Closed-form bounds for a 15-site piece of the square lattice in the Hubbard model

The sites, with one orbital each, lie on a square grid:

     1   2   3   4
 5   6   7   8   9
10  11  12  13  14
    15

The 21 nearest-neighbour bonds are 1–2–3–4, 5–6–7–8–9, 10–11–12–13–14, 1–6, 2–7, 3–8, 4–9, 5–10, 6–11, 7–12, 8–13, 9–14 and 11–15. The Hamiltonian is H = −t Σ hᵢⱼ + U Σ nᵢ↑nᵢ↓, where hᵢⱼ = Σσ (c†ᵢσ cⱼσ + h.c.) hops along a bond. Here t = 1 and U = 2.4, so energies are in units of t.

We bracket E₀, the lowest energy of this finite lattice model with 15 electrons, from the bond graph and its spectrum. Working figures are rounded, while bounds come from interval arithmetic.

Bounds are rounded outwards (lower ones down, upper ones up), and working figures to the nearest. Gaps and percentages come from the printed bounds, and a percentage after “at least” is rounded down.

The graph is bipartite, with the eight sites 2, 4, 6, 8, 10, 12, 14 and 15 on one sublattice and seven on the other, so by Lieb's theorem the ground state has spin 1/2. Its adjacency matrix A has one zero eigenvalue, and the others are ±x, where y = x² solves y⁷ − 21y⁶ + 152y⁵ − 477y⁴ + 675y³ − 404y² + 86y − 4 = 0. So x = 3.1178, 2.3455, 1.7171, 1.3005, 0.8755, 0.5548 and 0.2521. Dropping the repulsion gives E₀ ≥ −2Σx ≥ −20.327.

At half filling the repulsion equals 1.2Σ(nᵢ − 1)². Give each site all of its repulsion and half of each hop. Its d neighbours act as one orbital with hopping √d/2, so that star's lowest energy is 0.6 − √(0.36 + d). With one of degree 1, five of degree 2, five of degree 3 and four of degree 4, E₀ ≥ −0.5662 − 5×0.9363 − 5×1.2331 − 4×1.4881 = −17.3656.

Langer and Mattis's bound splits H − 9 by spin, into two copies of Tσ + 0.6Σsᵢ(nᵢσ − ½), where Tσ is one spin's hopping and sᵢ = 2nᵢ,−σ − 1 = ±1 is conserved. With s the diagonal matrix of those signs, each is at least −½tr√(A² + 0.36 − 0.6(As + sA)). Changing sign on one sublattice reverses only the last term, so by concavity it can be dropped:
E₀ ≥ 9 − tr√(A² + 0.36) ≈ 9 − 2(3.1750 + 2.4210 + 1.8189 + 1.4322 + 1.0614 + 0.8172 + 0.6508) − 0.6 = −14.3530, and the certified bound is E₀ ≥ −14.354.

For upper bounds, let the two spins fill the negative levels of −A with opposite staggered potentials ±Δ. At Δ = 0.7, with ω = √(x² + Δ²), each eigenvalue ±x contributes −x²/ω to the hopping energy and Δ/ω to the total staggered moment.

x | eigenvalues | ω | x²/ω | Δ/ω
3.1178 | 2 | 3.1954 | 3.0421 | 0.2191
2.3455 | 2 | 2.4477 | 2.2476 | 0.2860
1.7171 | 2 | 1.8543 | 1.5901 | 0.3775
1.3005 | 2 | 1.4769 | 1.1452 | 0.4740
0.8755 | 2 | 1.1209 | 0.6838 | 0.6245
0.5548 | 2 | 0.8932 | 0.3446 | 0.7837
0.2521 | 2 | 0.7440 | 0.0854 | 0.9409
0.0000 | 1 | 0.7000 | 0.0000 | 1.0000

The hopping energy is −18.2776, and the moment per site is m = 0.56076. Each site's double occupancy is (1 − mᵢ²)/4, and uneven moments only lower the total, so this spin-density wave's repulsion is at most 9(1 − m²) ≈ 6.1699, and E₀ ≤ −12.107. A self-consistent unrestricted determinant reaches −12.153, with |n↑ − n↓| = 0.73 (15), 0.61 (10), 0.60 (4), 0.59 (1), 0.57 (5, 14), 0.56 (8), 0.51 (2, 7, 12, 13), 0.50 (9), 0.48 (3), 0.47 (6) and 0.39 (11) on the sites in brackets.

A product of singlets puts the two-electron ground state on 1–6, 3–4, 5–10, 7–12, 8–13, 9–14 and 11–15 (1.2 − √5.44 = −1.1324 each), and leaves one electron on site 2. The other 14 bonds average to zero, so E₀ ≤ −7.926.

With the unrestricted determinant, −14.354 ≤ E₀ ≤ −12.153, a gap of 18% of that state's binding energy from separate sites. A matrix-product state of bond dimension 200 reaches −13.043, so at least 40% of that gap is on the upper side. The ground state is also a trial state at any other U′, with energy E₀ + (U′ − 2.4)D, where D = Σ⟨nᵢ↑nᵢ↓⟩. Langer and Mattis's bound is −18.714 at U′ = 0.5 and −9.734 at U′ = 6, so (−9.734 + 13.043)/3.6 ≤ D ≤ (−13.043 + 18.714)/1.9. The mean double occupancy D/15 therefore lies between 0.061 and 0.199.